Two strictly correlated electrons in a nanocrystal of 15 cubes

In continuous space, the density ρ is constant on unit cubes, listed with their lowest corners: A (0,2,0) 0.05, B (0,1,1) 0.1, C (1,1,1) 0.2, D (0,2,1) 0.1, E (2,0,2) 0.1, F (1,1,2) 0.25, G (3,1,2) 0.05, H (0,2,2) 0.15, J (1,2,2) 0.3, K (2,2,2) 0.2, L (3,2,2) 0.05, M (2,3,2) 0.1, P (1,1,3) 0.15, Q (1,2,3) 0.15, R (1,2,4) 0.05. Pairs at distance d repel with w = 1/√(d² + 1). V is the least mean repulsion of any plan, a joint distribution of the 2 positions with density ρ.

Bounds on V are rounded outwards (lower ones down, upper ones up), and the constant κ is rounded up. Gaps come from the printed numbers.

With ∫rρ = (3.2, 4.15, 4.9) and ∫r²ρ = 29.40, the mean d² of a pair is at most 2(29.40 − 51.47/2) = 7.33, which would need a fixed centre of mass. As w is falling and convex in d², V ≥ 0.346.

A plan on cell centres becomes a continuous one, with the same distances, when all particles slide together across their cells. This one gives V ≤ 0.430:
probability | cells | d² | repulsion, rounded
0.05 | AF | 6 | 0.378
0.05 | BJ | 3 | 0.500
0.05 | BK | 6 | 0.378
0.05 | CJ | 2 | 0.577
0.15 | CQ | 5 | 0.408
0.1 | DP | 6 | 0.378
0.1 | EJ | 5 | 0.408
0.05 | FL | 5 | 0.408
0.1 | FM | 5 | 0.408
0.05 | FR | 5 | 0.408
0.05 | GJ | 5 | 0.408
0.15 | HK | 4 | 0.447
0.05 | JP | 2 | 0.577

For a lower bound, take any plan and round each coordinate up or down at random, independently and without bias, to a mesh of spacing h. That adds a variance of h²/6 on average, so if w″ ≤ κ the repulsion rises by at most κh²/6 for each pair and axis, or κh²/2 in all. Here w″ peaks at d² = 1.5, and κ = 0.203 suffices. Whatever the plan, each cell's weight goes equally to its corners, giving node occupations m. So for any potential u on the nodes, the rounded plan costs at least the mesh bound, Σmu + min(repulsion − Σu), minimized over all their configurations. For h = 1, with an optimal u rounded:
y = 2, z = 0, x = 0, 1: m = 0.00625, 0.00625; u = 0.009, 0.043
y = 3, z = 0, x = 0, 1: m = 0.00625, 0.00625; u = 0, 0.03
y = 1, z = 1, x = 0, 1, 2: m = 0.0125, 0.0375, 0.025; u = 0.058, 0.12, 0.133
y = 2, z = 1, x = 0, 1, 2: m = 0.03125, 0.05625, 0.025; u = 0.075, 0.15, 0.163
y = 3, z = 1, x = 0, 1: m = 0.01875, 0.01875; u = 0.058, 0.12
y = 0, z = 2, x = 2, 3: m = 0.0125, 0.0125; u = 0.105, 0.071
y = 1, z = 2, x = 0, 1, 2, 3, 4: m = 0.0125, 0.06875, 0.06875, 0.01875, 0.00625; u = 0.12, 0.182, 0.194, 0.133, 0.043
y = 2, z = 2, x = 0, 1, 2, 3, 4: m = 0.04375, 0.1375, 0.11875, 0.0375, 0.0125; u = 0.138, 0.243, 0.27, 0.163, 0.056
y = 3, z = 2, x = 0, 1, 2, 3, 4: m = 0.03125, 0.06875, 0.075, 0.04375, 0.00625; u = 0.12, 0.182, 0.196, 0.133, 0.043
y = 4, z = 2, x = 2, 3: m = 0.0125, 0.0125; u = 0.105, 0.071
y = 0, z = 3, x = 2, 3: m = 0.0125, 0.0125; u = 0.09, 0.058
y = 1, z = 3, x = 1, 2, 3, 4: m = 0.05, 0.0625, 0.01875, 0.00625; u = 0.167, 0.182, 0.12, 0.03
y = 2, z = 3, x = 0, 1, 2, 3, 4: m = 0.01875, 0.125, 0.13125, 0.0375, 0.0125; u = 0.124, 0.23, 0.243, 0.148, 0.043
y = 3, z = 3, x = 0, 1, 2, 3, 4: m = 0.01875, 0.075, 0.09375, 0.04375, 0.00625; u = 0.093, 0.169, 0.182, 0.12, 0.03
y = 4, z = 3, x = 2, 3: m = 0.0125, 0.0125; u = 0.092, 0.058
y = 1, z = 4, x = 1, 2: m = 0.01875, 0.01875; u = 0.093, 0.12
y = 2, z = 4, x = 1, 2: m = 0.04375, 0.04375; u = 0.124, 0.137
y = 3, z = 4, x = 1, 2: m = 0.025, 0.025; u = 0.093, 0.12
y = 2, z = 5, x = 1, 2: m = 0.00625, 0.00625; u = 0.017, 0.032
y = 3, z = 5, x = 1, 2: m = 0.00625, 0.00625; u = 0.004, 0.017
Rounded down, Σmu is 0.3301 and the minimum is 0.0139, with particles at (1, 1, 2) and (2, 3, 3).

Finer meshes, with upper bounds from sliding plans across cells of side h (the best of which stands for V in gap/V), give
h | nodes | mesh bound | κh²/2, rounded up | V ≥ | V ≤ | gap/V | time
1 | 59 | 0.344 | 0.102 | 0.242 | 0.430 | 49% | 0.02 s
1/2 | 268 | 0.369 | 0.026 | 0.343 | 0.391 | 13% | 0.1 s
1/3 | 717 | 0.3746 | 0.0113 | 0.3633 | 0.3839 | 5.4% | 0.7 s
1/4 | 1496 | 0.3765 | 0.0064 | 0.3701 | 0.3819 | 3.1% | 3 s

Averages over the finest plan (uncertified):
one electron in | its partner's position | distance
A, around (0.5, 2.5, 0.5) | (1.6, 2.0, 2.8) | 2.7
B, around (0.5, 1.5, 1.5) | (2.1, 2.5, 2.8) | 2.4
C, around (1.5, 1.5, 1.5) | (1.5, 2.5, 3.4) | 2.4
D, around (0.5, 2.5, 1.5) | (2.0, 1.8, 3.1) | 2.5
E, around (2.5, 0.5, 2.5) | (1.3, 2.7, 2.5) | 2.6
F, around (1.5, 1.5, 2.5) | (1.8, 3.1, 2.4) | 2.4
G, around (3.5, 1.5, 2.5) | (1.0, 2.3, 2.5) | 2.7
H, around (0.5, 2.5, 2.5) | (2.6, 1.9, 2.4) | 2.4
J, around (1.5, 2.5, 2.5) | (1.9, 1.2, 2.4) | 2.4
K, around (2.5, 2.5, 2.5) | (0.6, 1.9, 2.3) | 2.4
L, around (3.5, 2.5, 2.5) | (1.0, 2.0, 2.5) | 2.6
M, around (2.5, 3.5, 2.5) | (1.4, 1.4, 2.5) | 2.5
P, around (1.5, 1.5, 3.5) | (1.4, 2.5, 1.7) | 2.3
Q, around (1.5, 2.5, 3.5) | (1.4, 1.5, 1.5) | 2.4
R, around (1.5, 2.5, 4.5) | (1.6, 1.9, 2.1) | 2.5